Searching for the best lower bound from a fixed number of operators: 9 electrons in 6 orbitals of the radical cation of thiozone

S₃⁺, the radical cation of thiozone (SMILES S=S=S, with its heavy atoms numbered from the left). It lies in the yz plane. Bond lengths in Å: S2–S3 1.93. We keep 9 electrons in 6 delocalized ROHF/6-31G orbitals of the doublet, named by their main parts, and freeze the other 38. Filled in the mean field: 1 = s(S3), 2 = πx(S2–S3) + px(S1), 3 = p(S3), 4 = πx(S2–S3) − px(S1). Half filled: 5 = p(S1). Empty: 6 = πx*(S2–S3).

Let a_p and b_p remove an up and a down electron from orbital p, and E_pq = a_p†a_q + b_p†b_q. Then H = Σ h_pq E_pq + ½ Σ (pq|rs) (E_pq E_rs − δ_qr E_ps) is defined by these rounded integrals, with h_pq = h_qp and (pq|rs) = (qp|rs) = (rs|pq). Any others are set to zero. That can drop small repulsion integrals, apart from their mean field, which we add to h. With that and the rounding, this H is only a model of the active space. Energies are in millihartree.
h11 = −3599, h22 = −2839, h33 = −3160, h44 = −2729, h55 = −2560, h66 = −2827, h13 = −8, h15 = 4, h24 = −187, h26 = 92, h35 = 2, h46 = 255
(11|11) = 549, (11|22) = 240, (11|33) = 480, (11|44) = 262, (11|55) = 160, (11|66) = 353, (22|22) = 343, (22|33) = 244, (22|44) = 287, (22|55) = 284, (22|66) = 308, (33|33) = 480, (33|44) = 252, (33|55) = 170, (33|66) = 328, (44|44) = 320, (44|55) = 323, (44|66) = 275, (55|55) = 467, (55|66) = 225, (66|66) = 339
(12|12) = 14, (13|13) = 102, (14|14) = 33, (15|15) = 5, (16|16) = 57, (23|23) = 5, (24|24) = 84, (25|25) = 8, (26|26) = 75, (34|34) = 9, (36|36) = 14, (45|45) = 16, (46|46) = 87, (56|56) = 5
(11|15) = 23, (11|24) = 91, (11|26) = −57, (11|46) = −129, (22|15) = −8, (22|24) = 5, (22|26) = 54, (22|46) = 32, (33|15) = 11, (33|24) = 78, (33|26) = −39, (33|46) = −101, (44|15) = −7, (44|24) = −39, (44|26) = −23, (44|46) = 23, (55|13) = 8, (55|15) = −18, (55|24) = −94, (55|26) = −10, (55|46) = 83, (66|24) = 51, (66|26) = 16, (66|46) = −37
(12|14) = 21, (12|16) = −28, (14|16) = −43, (15|24) = 7, (15|46) = −11, (23|34) = 6, (23|36) = −7, (24|26) = 19, (24|46) = −65, (25|45) = −10, (26|46) = 34, (34|36) = −11, (45|56) = 7

E₀ is the lowest energy of this finite-basis H for 9 electrons with total spin 1/2. ⟨H⟩ is linear in the moments γ_pq = ⟨E_pq⟩ and Γ(pq|rs) = ⟨E_pq E_rs⟩ − δ_qr γ_ps, the spin-free one- and two-electron reduced density matrices (RDMs). As H is real, we can take the state to be real, with γ_pq = γ_qp and Γ(pq|rs) = Γ(rs|pq) = Γ(qp|sr). Minimizing ⟨H⟩ over all values of the moments that meet a chosen set of necessary conditions is a semidefinite program, and gives a lower bound (the variational 2-RDM method, or bootstrap).

Our operators are the excitations E_pq, the triplet excitations M_pq = √6 b_p†a_q, the singlet pairs S_pq = b_q a_p + b_p a_q, the triplet pairs T_pq = √6 a_q a_p, the hole pairs S† and T†, and c_p = √2 a_p and c†. The square roots only clear fractions. Averaging a state over all directions of its spin leaves γ and Γ unchanged, so we always do so, for trial states too. Then γ and Γ determine the averages of our operators' products. Normal ordering gives
⟨E_pq†E_rs⟩ = δ_pr γ_qs + Γ(qp|rs)
⟨M_pq†M_rs⟩ = 3δ_pr γ_qs − Γ(qp|rs) − 2Γ(qs|rp)
⟨S_pq†S_rs⟩ = Γ(pr|qs) + Γ(ps|qr)
For holes, add 2δ_pq w_rs + 2δ_rs w_pq − δ_ps w_rq − δ_rq w_ps to each Γ(pq|rs), where w = δ − γ.

The N-representability conditions that we impose are:
- Sum rules, two for the number of electrons and one for the total spin: Σ γ_pp = 9, Σ_r Γ(pq|rr) = 8γ_pq and Σ Γ(pq|qp) = −24.
- Box bounds: 0 ≤ γ_pp ≤ 2, 0 ≤ Γ(pp|qq) ≤ 4, and any other γ is within ±1 and Γ within ±2.
- ⟨A†A⟩ ≥ 0 for each single operator A above.
- The square O†O has ⟨O†O⟩ ≥ 0 for every real combination O of the operators in a chosen basis, so that their moment matrix ⟨A†B⟩ is positive semidefinite. It has a block for each type of operator, and the constant 1 counts as type E. Complete blocks give the P (S, T), Q (S†, T†) and G (E, M) conditions.

This H is small enough to diagonalize, so we do that first. To make a trial state, we take the main kets of the exact lowest state, and optimize and round their amplitudes. This trial state, which we don't normalize, gives an upper bound. In its kets, pq creates the singlet pair a_p†b_q† + a_q†b_p†, pp creates a_p†b_p†, and a lone p creates a_p†.
ψ = 50|11 22 33 44 5⟩ − 14|11 22 33 66 5⟩ + 6|11 22 33 56 4⟩ + 6|11 24 33 66 5⟩ − 6|11 33 44 66 5⟩ + 2|11 22 33 46 5⟩ − 2|11 25 33 44 6⟩ − 2|22 33 44 66 5⟩
Its energy is U ≈ −17155.450, and its correlation energy, counted from its first ket, is 44. The orbitals hold 2.00, 1.95, 2.00, 1.82, 1.00 and 0.24 electrons, each rounded separately. By the gap we mean U minus the lower bound, and by a gain or loss a rise or fall of the lower bound. We also solve with complete blocks beforehand, and use that bound and E₀ to judge our progress and decide when to stop.

We start with the operators that come nearest to annihilating ψ, those whose ⟨A†A⟩ in ψ is under 0.7 times its average over all states with this number and spin:
Block E: all but the constant, E11, E22, E33, E44, E51, E52, E53, E54, E61, E62, E63, E64 and E65
Block M: all but M51, M52, M53, M54, M55, M61, M62, M63, M64 and M65
Block S: S16, S26, S36, S46, S55, S56, S66
Block S†: all but S44†, S45†, S56† and S66†
Block T: T16, T26, T36, T46, T56
Block T†: all but T45† and T56†
Block c: c5, c6
Block c†: all but c5† and c6†
The bound is then −18144.

We may add 12 operators, and want the smallest gap. We first choose them greedily. At each step we look for single operators or small groups that would rule out the current minimizer, and shortlist them, mainly by cheap estimates that use ψ. We try each candidate by solving again, and keep the one that raises the bound most per operator. Those that we show or work through are picked afterwards: the winner, and a sample that favours large gains and violations. Choices are made before rounding, and ties or very near ties are broken arbitrarily. Gains, losses and computed bounds follow from the rounded gaps, so a very small gain or loss shows as zero. Moments, matrix entries, weights and other diagnostics are each rounded from unrounded values, so they can disagree in the last digits, or show as zero when small. Numbers are computed in floating point unless they are called proved. Proved bounds are rounded outwards, and the windows between them come from the printed numbers, as do percentages. By the minimizer we mean the optimal moments, taken near their analytic centre if they aren't unique.

The dual solution is a certificate: it writes ⟨H⟩ as the bound plus nonnegative terms, such as weighted squares. A term's slack is its value in ψ, so the slacks add up to the gap and show where the bound, or ψ, falls short. In a tight certificate, an operator's square can therefore have a large weight only if the operator nearly annihilates ψ. A certificate's split into squares isn't unique, so squares that we quote in different places can come from different splits. In tables, O combines the new operators, and perhaps some already in the basis, so that its square has a negative average at the minimizer.

Step 1. The gap is 989. We try 25 candidates, and show 7.
Terms with most slack, taking at most one from each block: 75(2 + Γ(26|26)) has 134; 87(2 + Γ(46|46)) has 132.
The off-diagonal moments that lower the minimizer's energy most, relative to ψ, are Γ(33|46) = 2 (−0.06 in ψ; coefficient −202 in ⟨H⟩, counting every term with this moment), Γ(11|46) = 1.35 (−0.06 in ψ; coefficient −258 in ⟨H⟩) and Γ(26|26) = −2 (−0.21 in ψ; coefficient 75 in ⟨H⟩).
add | O | ⟨O†O⟩ | in ψ | gain
1 | E46 + 0.8 E55 − 1.4 | −1.8 | 0.56 | 95
E22 | E22 − E46 − 0.8 E55 | −2.3 | 1.6 | 78
E33 | E33 − 0.8 E46 + 0.7 E35 | −3.9 | 4.2 | 179
M54 | M54 − M56 | −9.3 | 2.7 | 117
M62 | M26 − 0.9 M62 | −8.5 | 3.3 | 258
M64 | M26 − 0.9 M64 | −9.2 | 3.3 | 299
S66† | S66† + 0.8 S11† + 0.8 S22† | −12 | 2.6 | 415
We keep S66†, which puts a singlet pair into πx*(S2–S3).

Step 2. The gap is 574. We try 26 candidates, and show 8.
Slack in each block or other part of the certificate, leaving out any that rounds to zero: box bounds 299, single operators 180, E 42, M 14, S† 35, T† 4.
Terms with most slack: 87(2 + Γ(46|46)) has 132; the square of M53 with weight 33 has 99.
Off the diagonal, the energy is lowered most by Γ(33|46) = 2 (−0.06 in ψ; coefficient −202 in ⟨H⟩), Γ(11|46) = 1.27 (−0.06 in ψ; coefficient −258 in ⟨H⟩), Γ(46|46) = −2 (−0.49 in ψ; coefficient 87 in ⟨H⟩) and Γ(46|55) = −0.56 (−0.03 in ψ; coefficient 166 in ⟨H⟩).
The minimizer has Γ(45|56) = −2 (−0.19 in ψ; coefficient 14 in ⟨H⟩), γ55 = 1.85, Γ(45|54) = −1.04 and Γ(56|65) = −0.88. For O = E45 + E65,
⟨O†O⟩ = [γ55 + Γ(45|54)] + [γ55 + Γ(56|65)] + 2Γ(45|56) = 0.81 + 0.97 − 4.00 = −2.22, against 0.63 in ψ.
Adding E65 would constrain Γ(45|56), whose box-bound term has slack 25. It gains 16.
Other candidates:
add | O | ⟨O†O⟩ | in ψ | gain
E64 | E15 − 0.8 E64 | −2.6 | 1.1 | 293
M54 | M54 − M56 | −10 | 2.7 | 125
M64 | M46 − M64 | −8.8 | 2.9 | 173
S34 | S36 − 0.8 S34 | −0.68 | 1.4 | 35
S44 | S44 + 0.9 S66 | −5.0 | 2.1 | 195
S44† | S44† + S55† | −8.0 | 0.27 | 208
S56† | S14† − 0.9 S56† | −3.4 | 0.73 | 2
We keep E64, which moves an electron from πx(S2–S3) − px(S1) to πx*(S2–S3).

If a square averages to −v at the minimizer, forcing it up to zero should raise the bound by about kv²/2, where k is its stiffness. A new operator often gains more than that, since it allows other squares too. One extra solve gives the stiffness of every square: 1/k = gᵀ(∇²Φ)⁻¹g, where g is the gradient of that average with respect to the independent moments, and Φ = −μ Σ log det is the interior-point solver's barrier, summed over the blocks and scalar inequalities, at the central path's point with μ = gap/200. These estimates can be a poor guide, so we leave them out at steps where box bounds account for much of the gap, and out of a step's table, or its set of worked examples, if that has an estimate far above the gap.

Step 3. The gap is 280.6. We try 26 candidates, and show 13.
Slack by part: box bounds 63, single operators 109, E 65, M 15, S† 25, T† 4.
Terms with most slack: the square of E24 − 0.94 E64 − 0.93 E46 + 0.87 E66 + … with weight 49 has 61; the square of T56† with weight 19 has 49; 16(2 + Γ(45|45)) has 32.
(a) The minimizer has Γ(45|45) = −2 (0.00 in ψ; coefficient 16 in ⟨H⟩), γ55 = 1.93 (1.00 in ψ), γ44 = 1.29, Γ(44|44) = 0.58 and Γ(55|55) = 1.86. For O = S44† + S55†,
⟨O†O⟩ = [4 − 4γ44 + 2Γ(44|44)] + [4 − 4γ55 + 2Γ(55|55)] + 4Γ(45|45) = 0.00 + 0.00 − 8.00 = −8.00, against 0.27 in ψ.
Adding S44† would give the enlarged matrix the lowest eigenvalue −4.2, whose eigenvector's square has stiffness 40, which suggests a gain of 353, except that a gain can't exceed the gap. It gains 54.1.
(b) The minimizer has Γ(45|54) = −1.22. For O = E54 + 0.9 E45,
⟨O†O⟩ = [γ44 + Γ(45|54)] + 0.81[γ55 + Γ(45|54)] + 1.8Γ(45|45) = 0.07 + 0.58 − 3.60 = −2.95, against 1.0 in ψ.
Adding E54 would give eigenvalue −2.4 and stiffness 46, so we expect 132. It gains 53.8.
(c) The minimizer has Γ(33|46) = 1.82 (−0.06 in ψ; coefficient −202 in ⟨H⟩) and Γ(33|33) = 0 (2.00 in ψ). For A = E33, B = E35 and C = E64,
⟨A†A⟩ = γ33 + Γ(33|33) = 1.00
⟨A†B⟩ = γ35 + Γ(33|35) = −2.00, ⟨B†B⟩ = γ55 + Γ(35|53) = 1.07
⟨A†C⟩ = Γ(33|46) = 1.82, ⟨B†C⟩ = Γ(35|46) = 0.55, ⟨C†C⟩ = γ44 + Γ(46|64) = 1.29
So O = A + 0.8B − 0.7C has ⟨O†O⟩ = −4.0, against 4.9 in ψ.
Adding E33 would give eigenvalue −2.9 and stiffness 15, so we expect 63. It gains 124.5.
Gains from other candidates: E44 → 11.4; E65 → 15.8; M54 → 84.2; M55 → 41.9; M63 → 20.7; M64 → 13.4; S44 → 21.2; S45 → 14.6; S45† and S56† → 52.3; c5† → 3.3.
We keep E33, which counts the electrons in p(S3). To see why E55 and E33 go together, note that E55|11 22 33 44 5⟩ = 0.5 E33|11 22 33 44 5⟩. So this ket of ψ is annihilated by E55 − 0.5 E33. Its square averages to 0 in ψ, against 1.0 for E55 alone. The new certificate has E33 in the square of E24 − 0.91 E55 + 0.74 E33 − 0.67 E46 − 0.29 E64 + …, with weight 51, and its cross terms with E33 supply −73 of the coefficient −202 of Γ(33|46) in ⟨H⟩.

Step 4. The gap is 156.1. We try 26 candidates, and show 9.
The minimizer has Γ(44|46) = −1.00 (−0.04 in ψ; coefficient 46 in ⟨H⟩), Γ(44|44) = 0.26 (1.77 in ψ), γ46 = −0.57 (−0.03 in ψ; coefficient 510 in ⟨H⟩), γ44 = 1.13, γ66 = 0.82, Γ(46|46) = −0.67 and Γ(46|64) = 0.12. For O = E46 + 0.9 E44 + 0.7 E64,
⟨O†O⟩ = [γ66 + Γ(46|64)] + 0.81[γ44 + Γ(44|44)] + 0.49[γ44 + Γ(46|64)] + 1.8[γ46 + Γ(44|46)] + 1.4Γ(46|46) + 1.26Γ(44|46) = 0.94 + 1.13 + 0.61 − 2.83 − 0.94 − 1.26 = −2.35, against 3.1 in ψ.
Adding E44 gains 56.8.
Other candidates:
add | O | ⟨O†O⟩ | in ψ | gain
E11 | E11 + 0.9 E46 + 0.8 E64 − 0.6 E55 | −1.1 | 2.4 | 49.4
E54 | E54 + E56 | −5.0 | 0.62 | 66.8
M54 | M54 − 0.8 M45 | −7.8 | 2.9 | 50.9
M55 | M55 − 0.9 M46 | −7.6 | 2.7 | 40.4
S45 | S45 + S56 | −3.6 | 0.62 | 24.2
S44† | S44† + S55† | −8.0 | 0.27 | 75.8
S45† | S45† − 0.9 S25† | −0.67 | 0.033 | 6.6
S56† | S56† − 0.8 S36† | −0.47 | 0.91 | 0.4
We keep S44†, which puts a singlet pair into πx(S2–S3) − px(S1). The operator S44† − 2 S24† puts an electron into the combination of orbitals φ4 − 2φ2 (where φ_p is orbital p), which already holds 1.99 electrons. So its square averages to only 0.0056 in ψ, against 0.27 for S44† alone. The new certificate has S44† in the square of S44† + 0.83 S22† − 0.72 S24† + 0.19 S55† + …, with weight 21, and its cross terms with S44† supply all of the coefficient 16 of Γ(45|45) in ⟨H⟩.

Step 5. The gap is 80.3. We try 26 candidates, and show 14.
Slack by part: box bounds 25, single operators 7, E 32, M 3, S† 12, T† 1.
(a) The minimizer has γ46 = −0.65 (−0.03 in ψ; coefficient 510 in ⟨H⟩), γ44 = 1.06, γ66 = 0.70, Γ(46|46) = −0.42 and Γ(46|64) = 0.16. For O = E46 + 0.8 E64 + 1,
⟨O†O⟩ = [γ66 + Γ(46|64)] + 0.64[γ44 + Γ(46|64)] + 1 + 1.6Γ(46|46) + 3.6γ46 = 0.86 + 0.78 + 1.00 − 0.67 − 2.34 = −0.37, against 1.4 in ψ.
Adding the constant gains 38.1.
(b) The minimizer has Γ(45|56) = −2 (−0.19 in ψ; coefficient 14 in ⟨H⟩), Γ(55|55) = 1.99 (0.00 in ψ), γ55 = 1.99, Γ(44|66) = 0.46 and Γ(46|55) = −0.95. For O = M55 − 0.9 M46,
⟨O†O⟩ = [3γ55 − 3Γ(55|55)] + 0.81[3γ66 − 2Γ(44|66) − Γ(46|64)] + 1.8[2Γ(45|56) + Γ(46|55)] = 0.00 + 0.83 − 8.91 = −8.08, against 2.7 in ψ.
Adding M55 gains 40.4.
(c) The minimizer has Γ(45|54) = −1.05 and Γ(56|65) = −0.70. For O = E54 + E56,
⟨O†O⟩ = [γ44 + Γ(45|54)] + [γ66 + Γ(56|65)] + 2[γ46 + Γ(45|56)] = 0.01 + 0.00 − 5.30 = −5.29, against 0.62 in ψ.
Adding E54 gains 36.9.
Gains from other candidates: E22 → 19.5; E44 → 35.8; E52 → 0.3; E53 → 0.5; M51 → 0.3; M53 → 0.3; M65 → 2.2; S44 → 14.1; S45 → 28.7; S45† → 10.1; T45† → 9.6.
We keep M55, which flips the spin in p(S1).

Steps 6 to 10, showing only what we keep:
step | gap | add | O | ⟨O†O⟩ | in ψ | gain
6 | 39.9 | 1 | E46 + 0.6 E64 + 0.8 | −0.14 | 0.77 | 21.3
7 | 18.61 | E54 | E56 + 0.6 E54 | −0.46 | 0.21 | 4.81
8 | 13.80 | S45† | S25† − S45† | −0.25 | 0.028 | 1.99
9 | 11.81 | E62 | E26 + 0.7 E46 + 0.3 E64 + 0.2 E62 | −0.058 | 0.0010 | 1.42
10 | 10.39 | M64 | M46 − 0.3 M64 − 0.2 M55 | −0.18 | 0.12 | 1.47

With 10 operators added, the bound is −17164.37 and the gap is 8.92. We stop here, because the gap is already small enough. From now on we allow only 10 operators, instead of 12.

Later choices can make earlier ones redundant, so we next try swaps. We take out each of the added operators in turn, try up to 20 likely others in its place, and list the best of them. For up to seven rounds we make the best swap, unless it gains very little. After the first round, a table may show only the best swap and a random sample of the others.

Swap 1. The gap is 8.92.
Slack by part: E 5.0, M 2.1, S† 1.0, T† 0.8.
Terms with most slack: the square of E46 − 0.98 E33 − 0.87 E24 + 1.34 + … with weight 64 has 3.5; the square of M46 + 0.82 M24 + 0.56 M11 − 0.44 M15 + … with weight 9.4 has 1.8.
take out | gap without it | put in | gap then
1 | 25.71 | E44 | 9.37
E33 | 75.0 | E44 | 29.39
E54 | 10.44 | M62 | 8.92
E62 | 10.49 | M62 | 9.21
E64 | 52.1 | S56† | 46.2
M55 | 10.20 | S56† | 8.51
M64 | 10.39 | S56† | 9.21
S44† | 21.34 | E44 | 20.28
S45† | 11.76 | M62 | 10.86
S66† | 171.8 | M61 | 65.2
Without M55, the minimizer has γ55 = 1.13 (1.00 in ψ) and Γ(45|56) = −0.37 (−0.19 in ψ; coefficient 14 in ⟨H⟩). For A = S45† and B = S56†,
⟨A†A⟩ = 2 − γ44 − γ55 + Γ(44|55) + Γ(45|54) = 0.00
⟨A†B⟩ = −γ46 + Γ(45|56) + Γ(46|55) = −0.40, ⟨B†B⟩ = 2 − γ55 − γ66 + Γ(55|66) + Γ(56|65) = 0.94
So O = A + 0.4B has ⟨O†O⟩ = −0.17, against 0.094 in ψ.
We swap M55 for S56†.

Swap 2. The gap is 8.51.
take out | gap without it | put in | gap then
1 | 25.65 | E44 | 8.60
E33 | 72.9 | E44 | 28.26
E54 | 9.58 | M62 | 8.56
E62 | 10.10 | M62 | 9.07
E64 | 46.4 | S44 | 45.5
M64 | 9.22 | E44 | 8.51
S44† | 21.23 | S44 | 20.15
S45† | 13.04 | M55 | 11.60
S56† | 10.20 | M55 | 8.92
S66† | 171.2 | M61 | 64.5
These swaps would gain very little, if anything, so we stop.

A greedy search favours the blocks that it has already opened. So for each block that lacks more than 6 operators at the start, we also try filling it first, and using the others only once it stops gaining. In both stages we undo any last steps that gain little per operator. These are the operators picked, with the gap after each:
Block E first: E64 → 613; E62 → 459; E33 → 328; E61 → 216.6; E44 → 147.5; E54 → 87.0; E63 → 64.5; E22 → 50.1; the constant → 48.8; S66† → 31.8.
Block M first: M64 → 690; M62 → 547; M54 → 415; M61 → 304; M63 → 258.7; M55 → 238.7; M65 → 233.1; E33 → 129.4; S44† → 90.9; E64 → 56.8.
Block S first: S44 → 797; S22 → 687; S24 → 575; S11 → 480; S33 → 452; S45 → 439; S34 → 432; E33 → 270.7; S66† → 160.3; E64 → 72.2.
Block T first: T34 → 953; S66† → 538; E64 → 270.6; E33 → 156.1; S44† → 80.3; M55 → 39.9; the constant → 18.61; E54 → 13.80; S45† → 11.81; E62 → 10.39.
We also try a beam search, with a tighter shortlist. It extends each basis by only its most promising candidates, and keeps the best four such bases of each size, counting those with equal gaps as one. It picks these, with the gap after each: S66† → 574; E33 and E64 → 156.1; E54 → 89.3; E44 → 39.2; S44† → 15.97; S45† → 12.70; E62 → 10.19; S56† → 8.85; M62 → 8.40.

We can also work downwards, by completing blocks and then repeatedly dropping the new operators that the certificate needs least, until few enough are left:
blocks completed | new operators | gap with them all | left after pruning | gap
all | 60 | 5.41 | 1, E11, E22, E33, E44, E64, S44†, S45†, S56†, S66† | 11.34
We also try completing block E or block S, but even that doesn't beat the greedy choice, so we don't prune them.

The best choice that we kept is E33, E44, E54, E62, E64, M62, S44†, S45†, S56† and S66†, with a gap of 8.40 against the greedy 8.92. It has 7 operators in common with the greedy choice.

Completing every block, which gives all of P, Q and G, would leave a gap of 5.41. Adding the T1 and T2 conditions as well, ⟨O†O + OO†⟩ ≥ 0 for every cubic O, would leave 1.127.

The sum-of-squares certificate for the conditions that we chose, rounded to rational numbers and verified in exact arithmetic, proves E₀ ≥ −17163.85. These are some of its main squares:
weight | operator | slack
186 | S11† + 0.14 S33† − 0.12 S46† − 0.08 S26† + … | 0.05
75 | E46 − 0.97 E24 + 0.76 E55 − 0.6 E33 + … | 2.7
63 | S26† + 0.75 S22† + 0.49 S24† + 0.24 S66† + … | 0.2
33 | E26 − 0.45 E55 + 0.31 E66 + 0.25 E24 + … | 0.8
27 | M11 + 0.73 M26 + 0.54 M22 − 0.32 M15 + … | 0.7
19 | S45† − 0.41 S25† + 0.18 S56† − 0.07 S23† + … | 0.7
Since S11† puts an electron into the nearly full s(S3), it nearly annihilates ψ, and its square averages to only 0.0056 there.
Since S26† puts an electron into the nearly full πx(S2–S3) + px(S1), it nearly annihilates ψ, and its square averages to only 0.0014 there.
The operator S45† − 2 S25† puts an electron into the combination of orbitals φ4 − 2φ2, which already holds 1.99 electrons. So its square averages to only 0.014 in ψ, against 0.10 for S45† alone.

With the trial state, we have proved −17163.85 ≤ E₀ ≤ −17155.44, a window of 8.41, or 19% of ψ's correlation energy. Our earlier diagonalization gave E₀ ≈ −17156.05, so the lower bound is off by 7.80 and the upper by 0.61.